LiHe⁴⁺ at a bond length of 2, lowest π state: bounding the mean inverse distance from the nucleus of charge 2 from both sides by a moment bootstrap

An electron moves around two fixed nuclei on the z axis: A, of charge 3, at z = −1, and B, of charge 2, at z = 1. Its distances are a from A and b from B. E is the lowest level with angular momentum 1 about the z axis. In atomic units, without the constant Coulomb energy between A and B,
  H = −∇²/2 + V, with V = −3/a − 2/b.
Take it as known from a trial state that E ≤ −2.0682. The trial state's other means are not bounds, however. The task is to bound the mean inverse distance from the nucleus of charge 2 in the exact state, without a basis set.

The configurations are |a − b| ≤ 2 ≤ a + b. Let c = (a² + b² − 4)/(2ab), the cosine of the angle between the directions to A and B. The lowest state is unique and has no nodes beyond those that its symmetry forces, so it is χ times a function of a and b, where χ = x + iy. As ∇²χ = 0, ∇²(χf) = χΔf, where Δf = ∇²f + 2∇χ·∇f/χ. Then
  |∇a|² = 1, |∇b|² = 1, ∇a·∇b = c, Δa = 4/a, Δb = 4/b.
The quantity to bound is the mean of O = 1/b. In the trial state, which comes from a large variational calculation, this mean is about 0.539 (computed).

Let ψ be the lowest state, ⟨X⟩ the mean of X with weight |ψ|², and g = ∇ ln(ψ/χ). For any function f, ⟨f(H − E)⟩ = 0, which after integrating by parts reads
  ⟨f|g|²/2 + f(V − E) − Δf/4⟩ = 0.
For any vector field Y, integrating by parts gives
  ⟨Y·g + div Y/2⟩ = 0,
where div includes the weight |χ|², so that div(h∇v) = ∇h·∇v + hΔv. Here Y and ∇f must stay bounded near the charges, have no jumps, and grow at most like a power, so that no boundary term is left. The bootstrap keeps a few of these identities, forgets that they come from a wave function, and allows any probability distribution of the configuration and of g that satisfies them. The bound is the most extreme mean of any allowed distribution. An identity that this distribution already satisfies can't improve it alone. One that it violates may not either, if other distributions tie with it. To prove a bound, add the identities with multipliers, so that f and Y become sums. Completing the square in g gives
  ⟨f(V − E) − Δf/4 + div Y/2 − |Y|²/(2f)⟩ ≤ 0, provided that f ≥ 0.
As f ≥ 0, this stays true with E raised to −2.0682. Call the function in these brackets U. Then if O + U ≥ C everywhere, ⟨O⟩ ≥ C, and if O − U ≤ C everywhere, ⟨O⟩ ≤ C. “Proved” means that this was verified rigorously for all configurations by Bernstein subdivision. Proved bounds are rounded outwards. Limits are for ε → 0⁺, and a vanishing probability can still add to a mean that is large there. The distributions are rounded, so they meet even the kept identities only to within about 3% of their terms.

Each round scans a list of 28 simple identities (27 for the upper bound) for single additions, taking each f with its matching Y. It also looks for groups, by adding all the identities up to some degree and, if they gain, dropping the least useful in turn. It sets aside additions that gain too little, are numerically doubtful, or would bring more than 6 new identities or 14 in all. Of the rest it keeps the one with the largest estimate of ln(old gap/new gap)/(n + 1), even if another has a better bound. Here n is the number of identities added, and the gap is to the trial state's mean of O. Any other additions shown are picked afterwards, and only if their bounds are worse and don't nearly tie. The tests on the distributions also come afterwards, and play no part in the choice.

First the lower bound. Start with (1), (2) and (3):
  (1) f = 1: ⟨|g|²⟩/2 − 3⟨1/a⟩ − 2⟨1/b⟩ − E = 0.
  (2) Y = ∇a: ⟨∇a·g⟩ + 2⟨1/a⟩ = 0.
  (3) Y = ∇b: ⟨∇b·g⟩ + 2⟨1/b⟩ = 0.
With f = 0.5 and Y = 0.75∇a, ⟨O⟩ ≥ 0.471 is proved.
The allowed distribution with the smallest ⟨O⟩ is about this one (computed), which no wave function has:
  probability 0.48 at a = 2, b = 4 (on the axis, on the side of A), with g = −1.5∇a
  probability 0.33 at a = 4, b = 2 (on the axis, on the side of B), with g = −1.5∇a
  probability 0.19 at a = 1, b = 1 (between A and B, in the midplane), with g = −1.5∇a
  probability 0.24ε at a = ε, b = 2 + ε (at A), with g = −1.5∇a

Round 1. Some of the candidate identities, tested on this distribution with E = −2.0682:
  (4) f = b: ⟨b|g|²⟩/2 − ⟨1/b⟩ − 2 − 3⟨b/a⟩ − E⟨b⟩ = 0.
    Here the left side is 3.12 − 0.48 − 2.00 − 5.39 + 5.73 ≈ 0.98.
  (5) Y = b∇a: ⟨b∇a·g⟩ + 2⟨b/a⟩ + ⟨c⟩/2 = 0.
    Here the left side is −4.16 + 3.59 + 0.31 ≈ −0.26.
  (6) f = a²: ⟨a²|g|²⟩/2 − 5/2 − 2⟨a²/b⟩ − 3⟨a⟩ − E⟨a²⟩ = 0.
    Here the left side is 8.3 − 2.5 − 6.6 − 7.4 + 15.3 ≈ 7.1.
  (7) Y = a²∇a: ⟨a²∇a·g⟩ + 3⟨a⟩ = 0.
    Here the left side is −11.1 + 7.4 ≈ −3.7.
  (8) Y = a²∇b: ⟨a²∇b·g⟩ + 2⟨a²/b⟩ + ⟨ac⟩ = 0.
    Here the left side is −10.5 + 6.6 + 2.1 ≈ −1.8.
  (9) Y = a∇a: ⟨a∇a·g⟩ + 5/2 = 0.
    Here the left side is −3.71 + 2.50 ≈ −1.21.
  (10) f = a: ⟨a|g|²⟩/2 − ⟨1/a⟩ − 3 − 2⟨a/b⟩ − E⟨a⟩ = 0.
    Here the left side is 2.78 − 0.75 − 3.00 − 2.18 + 5.11 ≈ 1.96.
  (11) Y = a∇b: ⟨a∇b·g⟩ + 2⟨a/b⟩ + ⟨c⟩/2 = 0.
    Here the left side is −3.14 + 2.18 + 0.31 ≈ −0.65.
Adding identities to those kept so far would give (computed):
  (6), (7) and (8): no gain (meaning under about 1% of what is left to gain)
  (4), (5) and (9): ⟨O⟩ ≥ 0.515
  (9), (10) and (11): no gain
Keep (4), (5) and (9). Leaving one of them out would give, for example (computed):
  (4) and (5) alone: no gain
  (4) and (9) alone: no gain
With f = 0.692 + 0.367b and Y = (0.54 − 0.07a + 0.8b)∇a + 0.58∇b, ⟨O⟩ ≥ 0.513 is proved.
The allowed distribution with the smallest ⟨O⟩ is about this one (computed), which no wave function has:
  probability 0.544 at a = 1.81, b = 1.64 (on the side of B), with g = −1.33∇a − 0.448∇b
  probability 0.22 at a = 1.56, b = 3.56 (on the axis, on the side of A), with g = −1.64∇a − 0.29∇b
  probability 0.2 at a = 1.2, b = 2 (on the side of A), with g = −1.44∇a − 0.41∇b
  probability 0.036 at a = 0.2, b = 1.8 (between A and B, on the side of A), with g = −1.45∇a − 0.43∇b

Round 2. Some of the candidate identities, tested on this distribution with E = −2.0682:
  (12) Y = b³∇b: ⟨b³∇b·g⟩ + 7⟨b²⟩/2 = 0.
    Here the left side is −22.4 + 18.1 ≈ −4.3.
  (13) f = a³: ⟨a³|g|²⟩/2 − 9⟨a⟩/2 − 2⟨a³/b⟩ − 3⟨a²⟩ − E⟨a³⟩ = 0.
    Here the left side is 5.82 − 7.09 − 4.75 − 7.82 + 9.11 ≈ −4.73.
  (8) as above.
    Here the left side is −2.86 + 2.76 + 0.73 ≈ 0.63.
  (11) as above.
    Here the left side is −1.73 + 1.64 + 0.21 ≈ 0.12.
  (10) as above.
    Here the left side is 2.12 − 0.79 − 3.00 − 1.64 + 3.26 ≈ −0.05.
  (14) Y = b∇b: ⟨b∇b·g⟩ + 5/2 = 0.
    Here the left side is −2.57 + 2.50 ≈ −0.07.
  (6) as above.
    Here the left side is 3.48 − 2.50 − 2.76 − 4.73 + 5.39 ≈ −1.12.
  (7) as above.
    Here the left side is −4.12 + 4.73 ≈ 0.61.
Adding identities to those kept so far would give (computed):
  (8), (12) and (13): ⟨O⟩ ≥ 0.5230
  (11): ⟨O⟩ ≥ 0.5162
  (10) and (11): ⟨O⟩ ≥ 0.5188
  (14): no gain
  (6), (7) and (8): ⟨O⟩ ≥ 0.5153
Keep (8), (12) and (13). Leaving one of them out would give, for example (computed):
  (12) and (13) alone: ⟨O⟩ ≥ 0.5152
  (8) and (13) alone: ⟨O⟩ ≥ 0.5171
With f = 1.012 + 0.427b + 0.003a³ and Y = (0.9 − 0.09a + 0.95b)∇a + (0.755 + 0.038a² − 0.002b³)∇b, ⟨O⟩ ≥ 0.5226 is proved.
The allowed distribution with the smallest ⟨O⟩ is about this one (computed), which no wave function has:
  probability 0.434 at a = 0.95, b = 2.12 (on the side of A), with g = −1.47∇a − 0.4∇b
  probability 0.27 at a = 1.56, b = 1.31 (on the side of B), with g = −1.27∇a − 0.533∇b
  probability 0.24 at a = 2.13, b = 3.24 (on the side of A), with g = −1.56∇a − 0.35∇b
  probability 0.052 at a = 3.5, b = 1.5 (on the axis, on the side of B), with g = −1.13∇a − 0.681∇b
  probability 0.004 at a = 0.1, b = 2.1 (on the axis, on the side of A), with g = −1.51∇a − 0.39∇b

Round 3. Some of the candidate identities, tested on this distribution with E = −2.0682:
  (15) f = b²: ⟨b²|g|²⟩/2 − 5/2 − 3⟨b²/a⟩ − 2⟨b⟩ − E⟨b²⟩ = 0.
    Here the left side is 7.7 − 2.5 − 11.2 − 4.3 + 10.5 ≈ 0.2.
  (16) Y = b²∇a: ⟨b²∇a·g⟩ + 2⟨b²/a⟩ + ⟨bc⟩ = 0.
    Here the left side is −8.62 + 7.49 + 1.04 ≈ −0.09.
  (17) f = ab: ⟨ab|g|²⟩/2 − ⟨a/b⟩ − ⟨b/a⟩ − 2⟨a⟩ − 3⟨b⟩ − ⟨c⟩/2 − E⟨ab⟩ = 0.
    Here the left side is 5.02 − 0.80 − 1.67 − 3.05 − 6.41 − 0.20 + 6.94 ≈ −0.17.
  (18) Y = ab∇a: ⟨ab∇a·g⟩ + 5⟨b⟩/2 + ⟨ac⟩/2 = 0.
    Here the left side is −5.66 + 5.34 + 0.37 ≈ 0.05.
  (7) as above.
    Here the left side is −4.63 + 4.58 ≈ −0.05.
  (19) Y = ab∇b: ⟨ab∇b·g⟩ + 5⟨a⟩/2 + ⟨bc⟩/2 = 0.
    Here the left side is −4.26 + 3.82 + 0.52 ≈ 0.08.
  (11) as above.
    Here the left side is −1.77 + 1.59 + 0.20 ≈ 0.02.
  (14) as above.
    Here the left side is −2.44 + 2.50 ≈ 0.06.
Adding identities to those kept so far would give (computed):
  (7), (15), (16), (17) and (18): ⟨O⟩ ≥ 0.5315
  (19): no gain
  (11): no gain
  (14): ⟨O⟩ ≥ 0.5232
Keep (7), (15), (16), (17) and (18). Leaving one of them out would give, for example (computed):
  (15), (16), (17) and (18) alone: ⟨O⟩ ≥ 0.5298
  (7), (15), (16) and (17) alone: ⟨O⟩ ≥ 0.5254
With f = 1.6042 + 0.6232b − 0.113ab + 0.042b² + 0.003a³ and Y = (1.426 − 0.034a + 1.415b − 0.017a² − 0.22ab + 0.04b²)∇a + (1.1955 + 0.05a² + 0.0016b³)∇b, ⟨O⟩ ≥ 0.5311 is proved.

Now the upper bound. Start with (1), (2) and (3).
With f = 0.3 and Y = 0.45∇a + 0.8∇b, ⟨O⟩ ≤ 1.99 is proved.

Round 1. Some of the candidate identities:
  (20) f = a²b: ⟨a²b|g|²⟩/2 − ⟨a²/b⟩ − 5⟨b⟩/2 − 2⟨a²⟩ − 3⟨ab⟩ − ⟨ac⟩ − E⟨a²b⟩ = 0.
  (21) Y = a²b∇a: ⟨a²b∇a·g⟩ + 3⟨ab⟩ + ⟨a²c⟩/2 = 0.
  (22) Y = a²b∇b: ⟨a²b∇b·g⟩ + 5⟨a²⟩/2 + ⟨abc⟩ = 0.
Adding identities to those kept so far would give (computed):
  (20), (21) and (22): no gain
  (9), (10) and (11): ⟨O⟩ ≤ 0.91
  (10), (11) and (14): ⟨O⟩ ≤ 0.71
  (4), (5) and (14): ⟨O⟩ ≤ 0.93
Keep (10), (11) and (14). Leaving one of them out would give, for example (computed):
  (10) and (11) alone: ⟨O⟩ ≤ 0.93
  (10) and (14) alone: ⟨O⟩ ≤ 1.33
With f = 0.17 + 0.265a and Y = 0.62∇a + (0.009 + 0.6a − 0.08b)∇b, ⟨O⟩ ≤ 0.718 is proved.
The allowed distribution with the largest ⟨O⟩ is about this one (computed), which no wave function has:
  probability 0.65 at a = 1.07, b = 2.14 (on the side of A), with g = −1.37∇a − 1.06∇b
  probability 0.22 at a = 2.93, b = 0.93 (on the axis, on the side of B), with g = −0.655∇a − 1.79∇b
  probability 0.13 at a = 0.5, b = 1.5 (between A and B, on the side of A), with g = −2.05∇a − 0.625∇b
  probability 0.084ε at a = 2 + ε, b = ε (at B), with g = −0.886∇a − 1.73∇b

Round 2. Some of the candidate identities, tested on this distribution with E = −2.0682:
  (9) as above.
    Here the left side is −2.90 + 2.50 ≈ −0.40.
  (5) as above.
    Here the left side is −3.24 + 3.52 + 0.17 ≈ 0.45.
Adding identities to those kept so far would give (computed):
  (9): ⟨O⟩ ≤ 0.674
  (5): ⟨O⟩ ≤ 0.665
Keep (5). With f = 0.67 + 0.15a and Y = (0.22 + 0.5b)∇a + (1.25 + 0.2a − 0.4b)∇b, ⟨O⟩ ≤ 0.67 is proved.
The allowed distribution with the largest ⟨O⟩ is about this one (computed), which no wave function has:
  probability 0.743 at a = 1.07, b = 1.99 (on the side of A), with g = −1.46∇a − 0.804∇b
  probability 0.18 at a = 2.24, b = 0.88 (on the side of B), with g = −0.656∇a − 1.34∇b
  probability 0.077 at a = 2.91, b = 0.91 (on the axis, on the side of B), with g = −0.61∇a − 1.33∇b
  probability 0.17ε at a = 1/ε, b = 1/ε + 2 (far away, on the axis, on the side of A), with g = −3.33∇a + 1.33∇b

Round 3. Some of the candidate identities, tested on this distribution with E = −2.0682:
  (6) as above.
    Here the left side tends to +∞.
  (8) as above.
    Here the left side tends to −∞.
  (9) as above.
    Here the left side is −2.61 + 2.50 ≈ −0.11.
  (7) as above.
    Here the left side tends to −∞.
  (4) as above.
    Here the left side is 3.22 − 0.66 − 2.00 − 4.43 + 3.88 ≈ 0.01.
Adding identities to those kept so far would give (computed):
  (9): ⟨O⟩ ≤ 0.656
  (6), (7) and (8): ⟨O⟩ ≤ 0.611
  (4): no gain
Keep (6), (7) and (8). Leaving one of them out would give, for example (computed):
  (6) and (8) alone: ⟨O⟩ ≤ 0.620
  (6) and (7) alone: ⟨O⟩ ≤ 0.646
With f = 1.51 + 0.03a + 0.03a² and Y = (1.69 + 0.3b − 0.1a²)∇a + (1.1 + 0.3a − 0.324b + 0.13a²)∇b, ⟨O⟩ ≤ 0.614 is proved.
The allowed distribution with the largest ⟨O⟩ is about this one (computed), which no wave function has:
  probability 0.529 at a = 1.04, b = 2.01 (on the side of A), with g = −1.39∇a − 0.573∇b
  probability 0.27 at a = 2.13, b = 0.94 (on the side of B), with g = −0.888∇a − 1.18∇b
  probability 0.19 at a = 2.62, b = 3.35 (on the side of A), with g = −1.12∇a − 0.943∇b
  probability 0.011 at a = 0.2, b = 1.8 (between A and B, on the side of A), with g = −1.47∇a − 0.38∇b

Round 4. Some of the candidate identities, tested on this distribution with E = −2.0682:
  (9) as above.
    Here the left side is −2.54 + 2.50 ≈ −0.04.
  (15) as above.
    Here the left side is 7.33 − 2.50 − 9.48 − 3.95 + 9.40 ≈ 0.80.
  (23) Y = b²∇b: ⟨b²∇b·g⟩ + 3⟨b⟩ = 0.
    Here the left side is −6.27 + 5.92 ≈ −0.35.
  (19) as above.
    Here the left side is −4.92 + 4.06 + 0.43 ≈ −0.43.
  (4) as above.
    Here the left side is 3.03 − 0.61 − 2.00 − 4.45 + 4.08 ≈ 0.05.
  (17) as above.
    Here the left side is 5.48 − 1.04 − 1.48 − 3.25 − 5.92 − 0.19 + 6.86 ≈ 0.46.
  (18) as above.
    Here the left side is −5.55 + 4.93 + 0.37 ≈ −0.25.
  (16) as above.
    Here the left side is −7.65 + 6.32 + 0.87 ≈ −0.46.
Adding identities to those kept so far would give (computed):
  (9): ⟨O⟩ ≤ 0.607
  (19): ⟨O⟩ ≤ 0.597
  (4): no gain
  (17), (18) and (19): ⟨O⟩ ≤ 0.585
  (15), (16) and (23): ⟨O⟩ ≤ 0.579
Keep (15), (16) and (23). Leaving one of them out would give, for example (computed):
  (15) and (23) alone: ⟨O⟩ ≤ 0.600
  (15) and (16) alone: ⟨O⟩ ≤ 0.597
With f = 1.832 − 0.047a + 0.09a² − 0.056b² and Y = (1.27 + 1.08b − 0.02a² − 0.26b²)∇a + (1.78 + 0.16a − 0.829b + 0.18a² + 0.08b²)∇b, ⟨O⟩ ≤ 0.581 is proved.

Together, 0.5311 ≤ ⟨O⟩ ≤ 0.581.